Quantum Max Cut on a graph with 10 vertices and 15 edges

On 10 qubits, hᵢⱼ = (1 − SWAPᵢⱼ)/2 projects on a singlet. Bound the top eigenvalue λ of Σ hᵢⱼ over the 15 edges 1–2, 1–7, 2–3, 2–9, 3–4, 3–5, 4–5, 4–8, 5–6, 6–7, 6–10, 7–8, 8–9, 8–10, 9–10.

Bounds are rounded outwards (lower ones down, upper ones up). Percentages come from the printed bounds, and the share of λ that the matching achieves is rounded down.

Any state's score bounds λ from below. A maximum cut, {1,3,6,8,9} | {2,4,5,7,10}, misses 4–5, 8–9, and scores 13/2 as a product state. Singlets on the matching 1–7, 2–9, 3–5, 4–8, 6–10 leave 1/4 on the other edges, and score 5 + 10/4 = 7.5.

From above, a star of d edges has Σh ≤ (d+1)/2, so the positive parts of 2⟨h⟩ − 1 form a fractional matching. Its dual, yᵢ + yⱼ ≥ 1 with y = 1/2 on every vertex, gives λ ≤ (15 + 5)/2 = 10.

Squares of Hermitian operators are nonnegative, and expand by h² = h and {hᵢⱼ, hᵢₖ} = (hᵢⱼ + hᵢₖ − hⱼₖ)/2.
  (2 − (h₁,₂ + h₂,₃ + h₂,₉))² = 4 − 2(h₁,₂ + h₂,₃ + h₂,₉) − 0.5(h₁,₃ + h₁,₉ + h₃,₉), weight 42
  (7 − 4(h₅,₆ + h₆,₁₀) − 2h₆,₇)² = 49 − 28(h₅,₆ + h₆,₁₀) − 16h₆,₇ − 4(h₅,₇ + h₇,₁₀) − 8h₅,₁₀, weight 3
  (4 − 3h₁,₇ − (h₆,₇ + h₇,₈))² = 16 − 12h₁,₇ − 5(h₆,₇ + h₇,₈) − 1.5(h₁,₆ + h₁,₈) − 0.5h₆,₈, weight 7
  (5 − 4h₄,₈ − 2h₇,₈)² = 25 − 20h₄,₈ − 12h₇,₈ − 4h₄,₇, weight 4
  (3 − 2(h₃,₄ + h₃,₅ + h₄,₅))² = 9 − 6(h₃,₄ + h₃,₅ + h₄,₅), weight 14
  (3 − 2(h₈,₉ + h₈,₁₀ + h₉,₁₀))² = 9 − 6(h₈,₉ + h₈,₁₀ + h₉,₁₀), weight 14
The weighted sum is ≥ 0, with constant 42×4 + 3×49 + 7×16 + 4×25 + 14×9 + 14×9 = 779. Dropping non-edges, each coefficient of −h should reach 84:
  1–2: 42×2 = 84
  1–7: 7×12 = 84
  2–3: 42×2 = 84
  2–9: 42×2 = 84
  3–4: 14×6 = 84
  3–5: 14×6 = 84
  4–5: 14×6 = 84
  4–8: 4×20 = 80, short by 4
  5–6: 3×28 = 84
  6–7: 3×16 + 7×5 = 83, short by 1
  6–10: 3×28 = 84
  7–8: 7×5 + 4×12 = 83, short by 1
  8–9: 14×6 = 84
  8–10: 14×6 = 84
  9–10: 14×6 = 84
Since h ≤ 1, λ ≤ (779 + 6)/84 < 9.3453.

Diagonalization certifies 8.66065 ≤ λ ≤ 8.66066. Measured from the lower end, the stars are 15% off and these squares 7.9%. At level k of a hierarchy, a semidefinite program finds the best sum of squares of degree-k polynomials in Paulis or swaps:
  Pauli level 1 (45 moments): λ ≤ 12.1868, 41% off
  swap level 1 (675 moments, 0.1 s): λ ≤ 8.8675, 2.4% off
  Pauli level 2 (675 moments, 0.3 s): λ ≤ 8.7118, 0.59% off
  swap level 1 plus products of two edges (2380 moments, 6 s): λ ≤ 8.66066, <0.001% off

Uncertified ⟨h⟩ at swap level 1 (in brackets, the top eigenstate): 0.61 (0.62) on 1–2, 0.77 (0.75) on 1–7, 0.65 (0.61) on 2–3, 0.66 (0.66) on 2–9, 0.51 (0.53) on 3–4, 0.64 (0.67) on 3–5, 0.31 (0.18) on 4–5, 0.81 (0.84) on 4–8, 0.72 (0.72) on 5–6, 0.56 (0.56) on 6–7, 0.64 (0.62) on 6–10, 0.54 (0.53) on 7–8, 0.29 (0.19) on 8–9, 0.42 (0.44) on 8–10, 0.73 (0.73) on 9–10. The relaxation puts 12.011 on the 36 pairs within {2…10}, where a total spin ≥ 1/2 allows (9 − 1)(9 + 3)/8 = 12. That constraint alone gains almost nothing.

Total spin 5 scores 0. For each lower total spin S, the top eigenvalue, and its bound from swap level 1 with ⟨hS²⟩ = S(S+1)⟨h⟩ imposed:
  S = 4, irrep [9,1], dimension 10 − 1 = 9: x/2 ≈ 2.838, where x³ − 12x² + 44x − 46 = 0; bound 2.885
  S = 3, irrep [8,2], dimension 45 − 10 = 35: 5.208; bound 5.446
  S = 2, irrep [7,3], dimension 120 − 45 = 75: 7.101; bound 7.341
  S = 1, irrep [6,4], dimension 210 − 120 = 90: 8.152; bound 8.470
  S = 0, irrep [5,5], dimension 252 − 210 = 42: 8.661; bound 8.847
Only S = 0 has a bound reaching λ.

By the printed squares alone, the matching achieves 7.5/9.3453 ≥ 80.2% of λ.